Barta's bound for the Heisenberg model on a 14-site fragment of the simple cubic lattice

For 14 spins 1/2, H = Σ Sᵢ·Sⱼ over 23 bonds: 1–2, 1–5, 2–6, 3–4, 3–5, 3–9, 4–6, 4–10, 5–6, 5–7, 5–11, 6–8, 6–12, 7–8, 7–13, 8–14, 9–10, 9–11, 10–12, 11–12, 11–13, 12–14, 13–14. Bound the lowest energy E with total Sᶻ = 0, and the step from E to the lowest energy with Sᶻ = 1.

Bounds are rounded outwards (lower ones down, upper ones up) unless marked “about”. Errors and the step's range come from the printed bounds.

Rotating the sublattice {1,3,6,7,10,11,14} by π about z (Marshall) makes every exchange element −1/2, so E ≥ min Hψ/ψ for any ψ > 0 on the 3432 configurations with 7 spins down. By Lieb–Mattis the ground state has spin (7 − 7)/2 = 0, so E is its energy. If a counts antiparallel bonds, ψ = 1 has Hψ/ψ = 5.75 − a. As a is at most 23 and averages 23×2×7×7/(14×13) = 161/13, −17.25 ≤ E ≤ −6.634.

Take ψ = tᵃ with t = 1.25. Exchanging an antiparallel bond's spins adds −½t^(the change in a) to the diagonal energy. The worst configuration at each a:
a | configurations | down spins of the worst | Hψ/ψ
23 | 2 | {2,4,5,8,9,12,13} | −5.75 − ½(t⁻² + 8t⁻⁴ + 6t⁻⁵ + 5t⁻⁶ + 2t⁻⁷ + t⁻⁸) ≥ −9.641
21 | 2 | {1,4,5,8,9,12,13} | −4.75 − ½(t² + 13t⁻⁴ + 6t⁻⁵ + t⁻⁶) ≥ −9.308
19 | 20 | {1,3,6,8,10,11,13} | −3.75 − ½(4 + 2t⁻² + 6t⁻³ + 7t⁻⁴) ≥ −9.360
18 | 28 | {2,4,5,8,9,11,12} | −3.25 − ½(t⁵ + t⁻¹ + 6t⁻² + 2t⁻³ + 3t⁻⁴ + 2t⁻⁵ + 3t⁻⁶) ≥ −8.944
17 | 74 | {1,4,6,8,9,12,13} | −2.75 − ½(t⁴ + 2t + 2 + 6t⁻² + 4t⁻³ + 2t⁻⁴) ≥ −9.575
16 | 132 | {2,4,5,6,8,9,13} | −2.25 − ½(t⁷ + 3 + 4t⁻² + 4t⁻³ + 4t⁻⁴) ≥ −9.258
15 | 304 | {2,4,6,8,9,12,13} | −1.75 − ½(t⁸ + t² + 2 + 5t⁻² + 4t⁻³ + 2t⁻⁴) ≥ −9.546
14 | 424 | {1,2,4,8,9,11,13} | −1.25 − ½(t⁴ + 2t³ + t + 4 + 6t⁻²) ≥ −8.969
13 | 570 | {2,4,6,8,9,11,13} | −0.75 − ½(t⁴ + 2t³ + 2t² + 8) ≥ −9.487
12 | 680 | {2,3,4,6,8,9,13} | −0.25 − ½(t⁵ + 2t⁴ + 2t² + t + 3 + t⁻¹ + 2t⁻²) ≥ −8.945
11 | 564 | {1,3,5,7,10,11,13} | 0.25 − ½(t⁸ + 2t⁴ + 2t² + 1 + 2t⁻¹ + 2t⁻² + t⁻⁴) ≥ −8.879
10 | 340 | {1,3,4,5,7,10,13} | 0.75 − ½(3t⁴ + 2t³ + 3t² + t + 1) ≥ −8.334
9 | 186 | {2,3,5,7,9,11,13} | 1.25 − ½(t⁶ + 5t⁴ + 2t + t⁻²) ≥ −8.331
8 | 76 | {1,3…8} | 1.75 − ½(t⁷ + t⁵ + 4t⁴ + t + 1) ≥ −8.168
7 | 30 | {1,3,5,7,9,11,13} | 2.25 − ½(t⁸ + t⁶ + 4t⁴ + t²) ≥ −8.302
So E ≥ −9.641. Raising t worsens the row a = 15, and lowering it a = 23. Numerically, those values of a hold 14% and 16% of the true state's weight.

For comparison, H is the sum of the stars of 2, 3, 4 and 5 bonds around {1,3,6,7,10,11,14}, with the minima −(2 + 2)/4, −(3 + 2)/4, −(4 + 2)/4 and −(5 + 2)/4, so E ≥ −1 − 4×1.25 − 1.5 − 1.75 = −9.25.

The eigenvector certifies −8.57751 ≤ E ≤ −8.57750. Barta's and Rayleigh's bounds, each optimized, with parameters counted after symmetry and errors relative to that upper end:
  tᵃ (1 parameter): −9.593 (12%) and −8.252 (3.8%)
  a factor per bond (10 parameters): −9.213 (7.4%) and −8.409 (2.0%)
  + pairs at distance 2 (21 parameters, 0.2 s): −9.045 (5.5%) and −8.505 (0.85%)
  + all pairs (26 parameters, 0.2 s): −8.962 (4.5%) and −8.518 (0.69%)
Rayleigh's best t is about 1.354, and at its unrounded value Barta's bound is about −14.2.

With 6 spins down, such functions give [−8.422, −7.97]. So by them alone the singlet–triplet gap lies between −8.422 + 8.518 = 0.096 and −7.97 + 8.962 = 0.992. That sector's eigenvector certifies [−7.99770, −7.99769], and the two eigenvectors narrow the difference to [0.5798, 0.57982].